Ising model on the edge-centred cubic lattice, with J₁, J₂ and Y

The infinite edge-centred cubic lattice consists of the integer points (x, y, z) with no odd coordinate (type A) or one (type B), with metric R² = x² + y² + z². Each site has a spin σ = ±1, and H = Σ J σᵢσⱼ + Σ Y σᵢσⱼσₖσₗ, counting each pair once, with couplings labelled by symmetry class. Y acts on every image of the tetrahedron (0,0,0), (1,0,0), (0,1,0), (0,0,1) (2 per site).

class | R² | example | pairs per site
1 | 1 | (0,0,0) to (1,0,0), A–B | 3/2
2 | 2 | (1,0,0) to (0,1,0), B–B | 3

Bound the ground-state energy per site, E₀, for (J₁, J₂, Y) = (3, 1, 1), (−3, 1, 1) and (3, 2, −1).

With spatial averages C = ⟨σᵢσⱼ⟩ and U = ⟨σᵢσⱼσₖσₗ⟩, the energy per site is E = (3/2)J₁C₁ + 3J₂C₂ + 2YU. An inequality that holds in every state of a small cluster can be averaged over all the cluster's symmetry images. That makes it a linear constraint on these moments in any configuration, periodic or not. Below, a, b, c, … are the values on a cluster's sites, in order, and brackets give the classes of their pairs. Each step adds a constraint that the last optimum violates, and minimizes E again. The steps were picked from a wider search, with the final certificate known.

For (3, 1, 1), E = (9/2)C₁ + 3C₂ + 2U. Term by term, E ≥ −19/2 at the moments (C₁, C₂, U) = (−1, −1, −1).
On the right triangle a (0,0,0), b (1,0,0), c (0,1,0) [ab, ac in class 1; bc in 2], ⟨(a+b+c)²⟩ = 3 + 4C₁ + 2C₂ ≥ 1, as the sum is odd, so L₁ = 1 + 2C₁ + C₂ ≥ 0. It was −2 at the last optimum; now linear programming gives E ≥ −5 at (0, −1, −1).
On the equilateral triangle a (1,0,0), b (0,1,0), c (0,0,1) [all pairs in class 2], (a+b+c)² ≥ 1 gives L₂ = 1 + 3C₂ ≥ 0. It was −2; now E ≥ −9/2 at (−1/3, −1/3, −1).
On the tetrahedron a (0,0,0), b (1,0,0), c (0,1,0), d (0,0,1) [ab, ac, ad in 1; bc, bd, cd in 2; abcd in U], ⟨(1−a)(1−b)(1−c)(1−d) + (1+a)(1+b)(1+c)(1+d)⟩ = 2 + 6C₁ + 6C₂ + 2U, so L₃ = 1 + 3C₁ + 3C₂ + U ≥ 0. It was −2; now E ≥ −7/2 at (−1, 1, −1).
The certificate is E + 7/2 = L₃ + (3/2)(1 + C₁) + (1 + U), in which no term is negative. From above, a search of periodic cells suggests σ = −1 on type A and σ = +1 on type B. Per cell 6 of 6 and 0 of 12 pairs are antiparallel, which matches the optimum, so E₀ = −7/2.
Relative to the ordering energy (a uniformly random configuration’s energy minus this one’s), 7/2, the gap went 171%, 43%, 29%, 0, and dropping one constraint reopens it to 29% (L₃). For general couplings the multipliers are J₂ on L₃, (3J₁ − 6J₂)/2 on (1 + C₁) and 2Y − J₂ on (1 + U). Varying J₂ alone, the proof holds for 0 ≤ J₂ ≤ 3/2. Above 3/2 the structure is beaten by σ = +1 only where y ≡ 1 mod 2 (4-site cell), with moments (1/3, −1/3, −1).

For (−3, 1, 1), E = −(9/2)C₁ + 3C₂ + 2U. With L₁ to L₃, E ≥ −15/2 at (1, −1/3, −1).
On the sites of L₁, (b+c−a)² ≥ 1 gives L₄ = 1 − 2C₁ + C₂ ≥ 0. It was −4/3; now E ≥ −9/2 at (1/3, −1/3, −1).
The certificate is E + 9/2 = (1/4)L₂ + (9/4)L₄ + 2(1 + U). Take σ = +1 only where y ≡ 1 mod 2 (4-site cell). Per cell 2 of 6 and 8 of 12 pairs are antiparallel, which matches the optimum, so E₀ = −9/2.
Relative to the ordering energy, 9/2, the gap went 67%, 0, and dropping one constraint reopens it to 67% (L₄). Dropping just L₂ costs nothing. As C₁ = 1/3 + (1/6)L₂ − (1/2)L₄, any configuration within ε of E₀ has 1/3 − (2/9)ε ≤ C₁ ≤ 1/3 + (2/3)ε.

For (3, 2, −1), E = (9/2)C₁ + 6C₂ − 2U. With L₁ to L₄, E ≥ −11/2 at (−1/3, −1/3, 1).
The certificate is E + 11/2 = (9/4)L₁ + (5/4)L₂ + 2(1 − U). Take σ = −1 only where x + y ≡ 0 mod 2 (4-site cell). Per cell 4 of 6 and 8 of 12 pairs are antiparallel, which matches the optimum, so E₀ = −11/2.
Relative to the ordering energy, 11/2, dropping one constraint reopens the gap to 12% (L₂). Dropping just L₁ costs nothing. For general couplings the multipliers are 3J₁/4 on L₁, (4J₂ − J₁)/4 on L₂ and −2Y on (1 − U). Varying Y alone, the proof holds for Y ≤ 0.

The searches whose results were kept took 0.6 s.